A particle in a polyiamond of 36 triangles

·· ·· ▲A ▼B ▲C ·· ▲D ▼E ·· ··
▼F ▲G ▼H ▲I ▼J ▲K ▼L ▲M ▼N ··
▲O ▼P ▲Q ▼R ▲S ▼T ▲U ▼V ▲W ▼X
·· ▲Y ▼Z ▲a ▼b ▲c ▼d ▲e ▼f ··
·· ·· ·· ▼g ·· ▼h ▲i ▼j ·· ··

These equilateral triangles of side 1 are joined along their common edges. Bound the lowest eigenvalue λ₁ of the continuum −∇² with hard walls. Then enclose the next levels.

Bounds are rounded outwards (lower ones down, upper ones up), and the tabulated levels μ are rounded down. Gaps and ratios come from the printed bounds.

The area is 9√3, so Faber–Krahn gives λ₁ ≥ 1.165. Along the three lattice directions, chord lengths ℓ are at most (5, 5, 5) in K, S and T; (5, 5, 4) in I, J, R, U and b; (5, 4, 4) in Q, a, c and d. Each chord costs at least π²/ℓ², |∇ψ|² is 2/3 of the three squared derivatives' sum, and no triangle, listed or not, has a smaller Σ1/ℓ² than the first, so λ₁ ≥ (2π²/3)(1/25 + 1/25 + 1/25) ≥ 0.7895.

Crouzeix–Raviart functions are linear on each triangle and match only at edge midpoints. Their lowest level μ obeys μu = 16u − 4s, where s sums u over the other edges of an edge's two triangles. By Collatz–Wielandt, the largest s/u for any positive u on the 43 inner edges bounds μ from below:

edge | u | s | s/u ≤
AB | 13 | 32 + 16 = 48 | 3.693
AH | 32 | 13 + 42 + 61 = 116 | 3.625
BC | 16 | 13 + 43 = 56 | 3.500
CJ | 43 | 16 + 70 + 73 = 159 | 3.698
DE | 10 | 35 | 3.500
DL | 35 | 10 + 67 + 50 = 127 | 3.629
FG | 22 | 42 + 39 = 81 | 3.682
GH | 42 | 32 + 22 + 39 + 61 = 154 | 3.667
GP | 39 | 22 + 42 + 26 + 54 = 144 | 3.693
HI | 61 | 32 + 42 + 70 + 82 = 226 | 3.705
IJ | 70 | 43 + 61 + 82 + 73 = 259 | 3.700
IR | 82 | 61 + 70 + 78 + 94 = 303 | 3.696
JK | 73 | 43 + 70 + 67 + 89 = 269 | 3.685
KL | 67 | 35 + 73 + 89 + 50 = 247 | 3.687
KT | 89 | 73 + 67 + 98 + 91 = 329 | 3.697
LM | 50 | 35 + 67 + 29 + 54 = 185 | 3.700
MN | 29 | 50 + 54 = 104 | 3.587
MV | 54 | 50 + 29 + 73 + 47 = 199 | 3.686
OP | 26 | 39 + 54 = 93 | 3.577
PQ | 54 | 39 + 26 + 78 + 57 = 200 | 3.704
QR | 78 | 82 + 54 + 57 + 94 = 287 | 3.680
QZ | 57 | 54 + 78 + 29 + 50 = 211 | 3.702
RS | 94 | 82 + 78 + 98 + 89 = 347 | 3.692
ST | 98 | 89 + 94 + 89 + 91 = 363 | 3.705
Sb | 89 | 94 + 98 + 66 + 71 = 329 | 3.697
TU | 91 | 89 + 98 + 73 + 77 = 337 | 3.704
UV | 73 | 54 + 91 + 77 + 47 = 269 | 3.685
Ud | 77 | 91 + 73 + 66 + 54 = 284 | 3.689
VW | 47 | 54 + 73 + 20 + 26 = 173 | 3.681
WX | 20 | 47 + 26 = 73 | 3.650
Wf | 26 | 47 + 20 + 29 = 96 | 3.693
YZ | 29 | 57 + 50 = 107 | 3.690
Za | 50 | 57 + 29 + 66 + 32 = 184 | 3.680
ab | 66 | 89 + 50 + 32 + 71 = 242 | 3.667
ag | 32 | 50 + 66 = 116 | 3.625
bc | 71 | 89 + 66 + 66 + 42 = 263 | 3.705
cd | 66 | 77 + 71 + 42 + 54 = 244 | 3.697
ch | 42 | 71 + 66 + 15 = 152 | 3.620
de | 54 | 77 + 66 + 29 + 26 = 198 | 3.667
ef | 29 | 26 + 54 + 26 = 106 | 3.656
ej | 26 | 54 + 29 + 12 = 95 | 3.654
hi | 15 | 42 + 12 = 54 | 3.600
ij | 12 | 26 + 15 = 41 | 3.417

So μ ≥ 16 − 4×226/61 = 72/61, from HI. Liu's bound 1/λ₁ ≤ 1/μ + (0.1893h)² allows for what such functions miss on triangles of side h. With h = 1 it gives λ₁ ≥ 1.132. From above, take a continuous piecewise linear ψ with these values on the lattice with h = 1/2, where dots lie on the wall:

             ·   ·   ·       ·   ·   ·
           ·   3   3   ·   ·   1   ·
 ·   ·   ·   6   8   7   ·   3   ·   ·   ·
   ·   2   7  12  14  12  10   7   3   ·
     ·   6  12  16  18  17  14   8   ·   ·   ·
   ·   3   8  14  19  20  18  14   8   2   ·
 ·   ·   ·   9  14  17  18  16  11   5   ·
       ·   3   7  10  12  13  11   6   ·
     ·   ·   ·   3   ·   7   8   5   ·
               ·   ·   ·   3   3   ·
                 ·       ·   ·   ·

With Σψ² = 5884 and Σψψ′ = 15842 over neighbouring pairs, λ₁ ≤ 32(17652 − 15842)/(17652 + 15842) ≤ 1.730. On finer meshes, the same two methods give:

h | edges | μ | lower | upper | gap/upper | time
1/2 | 194 | 1.4292 | 1.411 | 1.720 | 18% | 9 ms
1/4 | 820 | 1.5033 | 1.498 | 1.618 | 7.4% | 20 ms
1/8 | 3368 | 1.534 | 1.532 | 1.581 | 3.1% | 40 ms
1/16 | 13648 | 1.5469 | 1.546 | 1.567 | 1.3% | 0.8 s (also bounding λ₂ to λ₉)

The finest mesh also proves λ₂ ≥ ρ = 3.1. For a normalized trial state u of energy Λ < ρ and a field σ with div σ = −Λu, let η² = ∫|σ − ∇u|². Lehmann–Goerisch gives 1/λ₁ ≤ 1/Λ + ρη²/(Λ²(ρ − Λ)).

degree | triangles | η² | lower | upper Λ | gap/upper | time
2 | 144 | 0.038 | 1.508 | 1.583 | 4.7% | 10 ms
4 | 144 | 0.0099 | 1.542 | 1.5626 | 1.3% | 20 ms
2 | 312, graded | 0.0049 | 1.5508 | 1.5607 | 0.63% | 20 ms
4 | 480, graded | 4.6×10⁻⁵ | 1.556346 | 1.556439 | 0.0060% | 50 ms

With λ₆ ≥ 8.56 and five trial states of degree 4, the matrix form of the same bound gives:

level | Liu, h = 1/16 | lower | upper | upper over λ₁'s
2 | 3.105 | 3.11636 | 3.11651 | 2.00
3 | 4.500 | 4.53472 | 4.53541 | 2.91
4 | 5.506 | 5.52004 | 5.52021 | 3.55
5 | 6.381 | 6.4192 | 6.4206 | 4.13